The anatomy of a DQG certificate for the glyoxal radical anion (OCHCHO⁻), (11e, 10o)

The model geometry is planar C2h, with these bond lengths in Å: C1–O1, C2–O2 1.26; C1–C2 1.43; C1–H1, C2–H2 1.12. Angles: O1–C1–C2 127°, H1–C1–C2 112°. Dihedral: O1–C1–C2–O2 180°. H is the Coulomb Hamiltonian of 11 electrons in the 10 natural orbitals of a ²Au CASSCF/cc-pVDZ solution, with 10 inner orbitals (5 ag, 5 bu) kept full. This finite model is defined by its integrals in double precision, and its lower bounds say nothing about the continuum.

Orbitals (C2h labels; main atomic weights):
1 (ag): σ(C1–C2); C 2s 46%, C 2p 36%
2 (au): π(C–O, C–C); C 2p 57%, O 2p 43%
3 (bu): σ(C–H); H 1s 43%, C 2p 37%
4 (ag): σ(C–C, C–H); C 2p 59%, H 1s 39%
5 (bg): π(C–O); O 2p 77%, C 2p 22%
6 (au): π*(C–O); O 2p 55%, C 2p 42%
7 (bg): π*(C–O, C–C); C 2p 75%, O 2p 23%
8 (bu): σ*(C–C, C–H); C 2s 46%, H 1s 39%
9 (ag): σ*(C–H); H 1s 42%, C 2p 34%
10 (bu): σ*(C1–C2); C 2p 63%, H 1s 16%

The determinant Φ with occupations |2222210000⟩ and unpaired spins up lies at −226.5929 hartree. E is H's lowest doublet eigenvalue, in millihartree (mEh) from there, and −E will be called the correlation energy. Which spin and symmetry blocks of the D, Q and G conditions carry the lower bound, and which squares hold its slack?

Energy bounds are rounded outwards (lower ones down, upper ones up). The gaps and percentages that follow come from the printed numbers, except the channels' shares in Φ and Ψ, which are rounded to add up to 100%.

⟨H⟩ is linear in the one- and two-electron density matrices (the moments), so its minimum under conditions that every state obeys is a lower bound, here certified in interval arithmetic. The minimizing moments are called the optimum. With annihilators a, occupations n = a†a and their total N, ⟨B†B⟩ ≥ 0 for any linear combination B of monomials aa (D), a†a† (Q) or a†a (G). For aaa (T1) or a†aa (T2), the three-electron terms cancel in ⟨B†B + BB†⟩ ≥ 0. T2′ is ⟨B†B + CC†⟩ ≥ 0, where C is of type a†aa and B adds single annihilators to it. The moments are averaged over the doublet (Φ's and Ψ's below, too), and obey the sum rules ⟨S²⟩ = 3/4 and ⟨X(N − 11)⟩ = 0 for X = 1 or a†a. So the 11 electrons form 35/2 singlet and 75/2 triplet pairs, and the 9 holes 12 and 24. The singlet operators are P(p,q) = (a_p↑a_q↓ + a_q↑a_p↓)/√2, P(p,p) = a_p↑a_p↓ and C(p,q) = (a†_p↑a_q↑ + a†_p↓a_q↓)/√2, and the triplets are represented by R(p,q) = a_p↑a_q↑ and M(p,q) = a†_p↑a_q↓. Each condition thus splits into a singlet and a triplet channel, which are matrices with a row for each operator.

Full CI (6,920 ²Au functions) gives a state Ψ with the leading weights |2222210000⟩ 0.932, |2222111000⟩ 0.015, |2122121000⟩ 0.0076, |2222012000⟩ 0.0052, |2211210110⟩ 0.0042, |2022212000⟩ 0.0032 and occupations 1.984, 1.980, 1.978, 1.974, 1.964, 1.004, 0.052, 0.024, 0.021, 0.017. Ψ proves E ≤ −101.394 and is numerically exact, so a lower bound's gap to that is its own slack. DQG gives E ≥ −126.9 in 0.6 s, a gap of 25.506 mEh, or 25% of the correlation energy.

The multipliers found write H − L = Σ w B†B, with L the bound and w ≥ 0 in mEh, up to the sum rules and the spin average. So in Φ the squares add up to −L = 126.9 mEh. These are the largest, with the leading terms of each normalized B (all such details are uncertified).
block | terms of B that annihilate Φ | its other terms | w | ⟨B†B⟩ in Φ | product
G singlet Bu | 0.53 C(3,9) + 0.48 C(4,10) − 0.44 C(1,8) + … | −0.09 C(7,6) + 0.07 C(10,4) + 0.07 C(9,3) − 0.06 C(8,1) − 0.05 C(7,2) + … | 1007 | 0.021 | 21.1
G singlet Bu | 0.36 C(8,9) − 0.35 C(3,4) − 0.31 C(9,10) + … | −0.07 C(7,6) − 0.05 C(7,2) + 0.05 C(10,4) − 0.04 C(8,1) + 0.04 C(9,3) + … | 1665 | 0.011 | 18.3
Q singlet Bu | 0.69 P†(2,5) − 0.63 P†(5,6) − 0.26 P†(2,7) + … | 0.23 P†(6,7) | 644 | 0.027 | 17.4
G singlet Ag | 0.46 C(3,8) − 0.46 C(4,9) + 0.36 C(8,10) + … | 0.18 C(1,1) − 0.16 C(3,3) + 0.06 C(8,3) − 0.06 C(9,4) + 0.05 C(6,2) + … | 1125 | 0.011 | 12.4
That is 55% of the sum.

In Ψ they add up to the gap, and the bound would be exact if every B annihilated Ψ. These are the largest there.
block | terms of B that annihilate Φ | its other terms | w | ⟨B†B⟩ in Ψ | product
G triplet Ag | 0.67 M(7,7) + 0.52 M(5,7) + 0.30 M(2,6) + … | 0.07 M(6,6) − 0.06 M(7,5) − 0.03 M(6,2) − 0.02 M(8,3) + … | 201 | 0.0078 | 1.57
G singlet Au | 0.50 C(7,8) + 0.45 C(2,1) + 0.39 C(1,6) + … | 0.05 C(6,1) + 0.03 C(7,3) − 0.02 C(9,6) − 0.02 C(6,4) − 0.01 C(9,2) + … | 309 | 0.0050 | 1.55
G singlet Bu | 0.36 C(8,9) − 0.35 C(3,4) − 0.31 C(9,10) + … | −0.07 C(7,6) − 0.05 C(7,2) + 0.05 C(10,4) − 0.04 C(8,1) + 0.04 C(9,3) + … | 1665 | 0.00082 | 1.37
G singlet Bg | 0.50 C(1,7) + 0.42 C(2,8) + 0.39 C(6,8) + … | 0.05 C(8,6) + 0.03 C(7,1) + 0.03 C(8,2) + 0.02 C(10,6) + 0.02 C(7,4) + … | 205 | 0.0056 | 1.15
That is 22% of the sum.

Each channel's share of those two sums, over all its squares before rounding, and the bound without it:
channel | rows | in Φ | in Ψ | E ≥ without it | factor on the gap
D singlet | 55 | 7% | 9% | −133.2 | ×1.25
D triplet | 45 | < 1% | 1% | −127.1 | ×1.01
Q singlet | 55 | 23% | 13% | −157.4 | ×2.20
Q triplet | 45 | < 1% | 3% | −128.1 | ×1.05
G singlet | 100 | 53% | 48% | −880 | ×30.5
G triplet | 100 | 17% | 26% | −141.8 | ×1.58

Without the G singlet, the optimum violates G, for example on orbitals 8 [σ*(C–C, C–H)] and 9 [σ*(C–H)]. Take B₁ = a†₉↑a₈↑ and B₂ = a†₉↓a₈↓.
rounded mean of | Ψ | optimum
B₁†B₁ = n₈↑(1−n₉↑) = n₈↑ − n₈↑n₉↑ | 0.012 | −0.052
B₂†B₂ = n₈↓(1−n₉↓) = n₈↓ − n₈↓n₉↓ | 0.012 | −0.052
B₁†B₂ = a†₈↑a₉↑a†₉↓a₈↓ = −a†₈↑a†₉↓a₉↑a₈↓ | 0.003 | −0.139
The last column's −0.052 for B₁ is already impossible, and the cross term makes it worse. For B = B₁ + B₂, ⟨B†B⟩ = −0.052 − 0.052 − 2×0.139 = −0.382, against 0.030 in Ψ.

Without the Q singlet, the optimum violates Q, for example on orbitals 5 [π(C–O)] and 6 [π*(C–O)]. Take B₁ = a†₆↑a†₆↓ and B₂ = a†₅↑a†₅↓.
rounded mean of | Ψ | optimum
B₁†B₁ = (1−n₆↑)(1−n₆↓) = 1 − n₆↑ − n₆↓ + n₆↑n₆↓ | 0.006 | 0.011
B₂†B₂ = (1−n₅↑)(1−n₅↓) = 1 − n₅↑ − n₅↓ + n₅↑n₅↓ | 0.005 | −0.007
B₁†B₂ = a₆↓a₆↑a†₅↑a†₅↓ = a†₅↑a†₅↓a₆↓a₆↑ | 0.000 | −0.098
The last column's −0.007 for B₂ is already impossible, and the cross term makes it worse. For B = B₁ + B₂, ⟨B†B⟩ = 0.011 − 0.007 − 2×0.098 = −0.192, against 0.011 in Ψ.

Without the G triplet, the optimum violates G, for example on orbital 7 [π*(C–O, C–C)]. For B = a†₇↑a₇↓, B†B = (1−n₇↑)n₇↓ = n₇↓ − n₇↑n₇↓ has the mean 0.017 in Ψ, but −0.018 in that optimum.

Without the D singlet, the optimum violates D, for example on orbitals 6 [π*(C–O)] and 7 [π*(C–O, C–C)]. Take B₁ = a₆↓a₆↑ and B₂ = a₇↓a₇↑.
rounded mean of | Ψ | optimum
B₁†B₁ = n₆↑n₆↓ | 0.009 | 0.026
B₂†B₂ = n₇↑n₇↓ | 0.009 | 0.025
B₁†B₂ = a†₆↑a†₆↓a₇↓a₇↑ | 0.000 | −0.069
In the last column the cross term's size exceeds the Cauchy–Schwarz limit √(0.026×0.025) = 0.025. For B = B₁ + B₂, ⟨B†B⟩ = 0.026 + 0.025 − 2×0.069 = −0.087, against 0.018 in Ψ.

Without the Q triplet, the optimum violates Q, for example on orbitals 2 [π(C–O, C–C)], 5 [π(C–O)], 6 [π*(C–O)] and 7 [π*(C–O, C–C)]. Take B₁ = a†₅↑a†₆↑ and B₂ = a†₂↑a†₇↑.
rounded mean of | Ψ | optimum
B₁†B₁ = (1−n₅↑)(1−n₆↑) = 1 − n₅↑ − n₆↑ + n₅↑n₆↑ | 0.0043 | 0.0034
B₂†B₂ = (1−n₂↑)(1−n₇↑) = 1 − n₂↑ − n₇↑ + n₂↑n₇↑ | 0.0033 | 0.0009
B₁†B₂ = a₆↑a₅↑a†₂↑a†₇↑ = a†₂↑a†₇↑a₆↑a₅↑ | −0.0027 | −0.0044
In the last column the cross term's size exceeds the Cauchy–Schwarz limit √(0.0034×0.0009) = 0.0017. For B = B₁ + B₂, ⟨B†B⟩ = 0.0034 + 0.0009 − 2×0.0044 = −0.0045, against 0.0022 in Ψ.

Dropping a single symmetry block of G gives these lower bounds, and factors on the gap.
symmetry | rows | singlet | triplet
Ag | 26 | −221.0 (×4.69) | −133.7 (×1.27)
Bg | 24 | −129.8 (×1.11) | −127.3 (×1.02)
Au | 24 | −131.3 (×1.17) | −127.0 (×1.00)
Bu | 26 | −827 (×28.4) | −136.0 (×1.36)

Adding three-index channels to DQG, one at a time:
added | rows | E ≥ | gap closed | seconds
T1 doublet | 330 | −111.81 | 59% | 2.0
T1 quartet | 120 | −123.7 | 13% | 1.2
T2′ doublet | 1010 | −102.206 | 97% | 16
T2′ quartet | 450 | −113.51 | 52% | 3.1
all four | 1910 | −102.157 | 97% | 21